Building the Kantorovich potential of five electrons on 13 sites of a triangular lattice

A finite lattice model has five electrons, at most one per site. Along two unit vectors at 60°, the sites are A (3,0), B (2,1), C (3,1), D (4,1), E (1,2), F (2,2), G (3,2), H (4,2), J (0,3), K (1,3), L (2,3), M (3,3), P (1,4):

     A
    B C D
   E F G H
  J K L M
     P

The Coulomb pair energy 60/r is rounded to w = 60, 35, 30, 23, 20, 17, 17 at squared distances r² = 1, 3, 4, 7, 9, 12, 13. The mean occupations are ρ = A 0.1, B 0.4, C 0.5, D 0.2, E 0.4, F 0.8, G 0.7, H 0.2, J 0.1, K 0.5, L 0.6, M 0.3, P 0.2. A plan is a mixture of configurations (lists of occupied sites) with these means, and V is the least mean repulsion of any plan. No quantum state with these occupations has less.

The pair energies are
   B  C  D  E  F  G  H  J  K  L  M  P
A 60 60 35 30 35 30 23 20 23 23 20 17
B    60 30 60 60 35 23 30 35 30 23 23
C       60 35 60 60 35 23 30 35 30 23
D          23 35 60 60 17 23 30 35 20
E             60 30 20 60 60 35 23 30
F                60 30 35 60 60 35 35
G                   60 23 35 60 60 30
H                      17 23 35 60 23
J                         60 30 20 35
K                            60 30 60
L                               60 60
M                                  35

Given any potential u on the sites, call a configuration's repulsion minus its sum of u its net energy. If c is the lowest of the 1287 net energies, averaging gives V ≥ c + Σ u_i ρ_i. Start from the Hartree potential Σ_{j≠i} w_ij ρ_j, rounded: u = A 163, B 193, C 205, D 182, E 192, F 224, G 211, H 172, J 161, K 200, L 212, M 184, P 172. The lowest are ADFJM, BDJLM, with c = 287 − 163 − 182 − 224 − 161 − 184 = −627, so V ≥ −627 + 1003.4 = 376.4.

If every lowest configuration has at most k electrons in a set S, but ρ(S) > k, raising u on S by δ gains δ(ρ(S) − k), until a fuller configuration ties. Each step scans many sets for an S with a large gain. It lists the configurations that are lowest, then one that ties with them soonest and its present net energy.
1. S = BEFGKL has ρ = 3.4 but gets at most 2 from ADFJM, BDJLM. BDFKM has 3 there, at 366 − 193 − 182 − 224 − 200 − 184 = −617, so δ = 10. Now u = (163, 203, 205, 182, 202, 234, 221, 172, 161, 210, 222, 184, 172), c = −647, V ≥ 390.4.
2. S = CFG has ρ = 2 but gets at most 1 from BDFKM, BDJLM. AEFGP has 2 there, at 357 − 163 − 202 − 234 − 221 − 172 = −635, so δ = 12. Now u = (163, 203, 217, 182, 202, 246, 233, 172, 161, 210, 222, 184, 172), c = −659, V ≥ 402.4.
3. S = FGKL has ρ = 2.6 but gets 2 from AEFGP, BDFKM. BDGKL has 3 there, at 398 − 203 − 182 − 233 − 210 − 222 = −652, so δ = 7. Now u = (163, 203, 217, 182, 202, 253, 240, 172, 161, 217, 229, 184, 172), c = −673, V ≥ 406.6.
4. S = BCEFGLM has ρ = 3.7 but gets 3 from AEFGP, BDFKM, BDGKL. CEFHL has 4 there, at 405 − 217 − 202 − 253 − 172 − 229 = −668, so δ = 5. Now u = (163, 208, 222, 182, 207, 258, 245, 172, 161, 217, 234, 189, 172), c = −688, V ≥ 410.1.
5. S = CDFGLMP has ρ = 3.3 but gets 3 from AEFGP, BDFKM, BDGKL, CEFHL. CEFMP has 4 there, at 366 − 222 − 207 − 258 − 189 − 172 = −682, so δ = 6. Now u = (163, 208, 228, 188, 207, 264, 251, 172, 161, 217, 240, 195, 178), c = −706, V ≥ 411.9.
6. S = FGLM has ρ = 2.4 but gets 2 from AEFGP, BDFKM, BDGKL, CEFHL, CEFMP, CEGLP. AFGJL has 3 there, at 376 − 163 − 264 − 251 − 161 − 240 = −703, so δ = 3. Now u = (163, 208, 228, 188, 207, 267, 254, 172, 161, 217, 243, 198, 178), c = −712, V ≥ 413.1.
7. S = FKLP has ρ = 2.1 but gets 2 from AEFGP, AFGJL, BDFKM, BDGKL, CEFHL, CEFMP, CEGLP. BDFLP has 3 there, at 383 − 208 − 188 − 267 − 243 − 178 = −701, so δ = 11. Now u = (163, 208, 228, 188, 207, 278, 254, 172, 161, 228, 254, 198, 189), c = −734, V ≥ 414.2.
8. S = CFGK has ρ = 2.5 but gets at most 2 from AEFGP, AFGJL, BDFKM, BDFLP, BDGKL, CEFHL, CEFMP, CEGLP. AFGKM has 3 there, at 388 − 163 − 278 − 254 − 228 − 198 = −733, so δ = 1. Now u = (163, 208, 229, 188, 207, 279, 255, 172, 161, 229, 254, 198, 189), c = −736, V ≥ 414.7.
9. S = CDFGLM has ρ = 3.1 but gets at most 3 from AEFGP, AFGJL, AFGKM, BDFKM, BDGKL, BFGKM, CEFGP, CEFHL, CEFMP, CEGLP. CEFLM has 4 there, at 433 − 229 − 207 − 279 − 254 − 198 = −734, so δ = 2. Now u = (163, 208, 231, 190, 207, 281, 257, 172, 161, 229, 256, 200, 189), c = −742, V ≥ 414.9.
10. S = CJK has ρ = 1.1 but gets 1 from AFGJL, AFGKM, BDFKM, BDGKL, BFGKM, CEFGP, CEFHL, CEFLM, CEFMP, CEGLP. BCGKL has 2 there, at 440 − 208 − 231 − 257 − 229 − 256 = −741, so δ = 1. Now u = (163, 208, 232, 190, 207, 281, 257, 172, 162, 230, 256, 200, 189), c = −743, V ≥ 415.

The lowest configurations can now be mixed into ρ, and such a plan attains the bound:
probability | configuration | repulsion | sum of u
0.2 | BDGKL | 30 + 35 + 35 + 30 + 60 + 23 + 30 + 35 + 60 + 60 = 398 | 1141
0.2 | BFGKM | 60 + 35 + 35 + 23 + 60 + 60 + 35 + 35 + 60 + 30 = 433 | 1176
0.2 | CEFGP | 35 + 60 + 60 + 23 + 60 + 30 + 30 + 60 + 35 + 30 = 423 | 1166
0.1 | AFGJL | 35 + 30 + 20 + 23 + 60 + 35 + 60 + 23 + 60 + 30 = 376 | 1119
0.1 | CEFHL | 35 + 60 + 35 + 35 + 60 + 20 + 35 + 30 + 60 + 35 = 405 | 1148
0.1 | CEFLM | 35 + 60 + 35 + 30 + 60 + 35 + 23 + 60 + 35 + 60 = 433 | 1176
0.1 | CFHKL | 60 + 35 + 30 + 35 + 30 + 60 + 60 + 23 + 35 + 60 = 428 | 1171
Hence V = 0.2·398 + 0.2·433 + 0.2·423 + 0.1·376 + 0.1·405 + 0.1·433 + 0.1·428 = 415, which is 86.48 below the mean field, Σ_{i<j} w_ij ρ_i ρ_j = 501.48. Relative to that 86.48, the gap was 45% initially, 15% after step 2, 3.6% after step 5, 0.35% after step 8 and 0.12% after step 9.

Since c doesn't depend on ρ, the same u is a tangent bound for every other density:
charge moved | tangent bound | exact | an optimal plan
0.1 from C to L | 415 + 0.1·24 = 417.4 | 418 | 0.2 BFGKM + 0.1 AFGKL + 0.1 BDGKL + 0.1 BFGJL + 0.1 CEFHL + 0.1 CEFLM + 0.1 CEGLP + 0.1 CFHKL + 0.1 DEFGP
0.1 from E to F | 415 + 0.1·74 = 422.4 | 423.2 | 0.2 BFGKM + 0.2 CEFHL + 0.1 AFGKL + 0.1 BDFLP + 0.1 BDGKL + 0.1 CEFGP + 0.1 CFGJL + 0.1 CFGKM
0.4 from L to E | 415 − 0.4·49 = 395.4 | 409.8 | 0.2 CEFGP + 0.2 CEFHL + 0.1 AEFGK + 0.1 BDEGK + 0.1 BDFGK + 0.1 BEGKM + 0.1 BFGJM + 0.1 CEFKM
0.5 from K to H | 415 − 0.5·58 = 386 | 403.1 | 0.2 BFGHP + 0.2 CEFHL + 0.2 CEGHL + 0.1 AFGHL + 0.1 BDFGM + 0.1 BDFLM + 0.1 CFGJM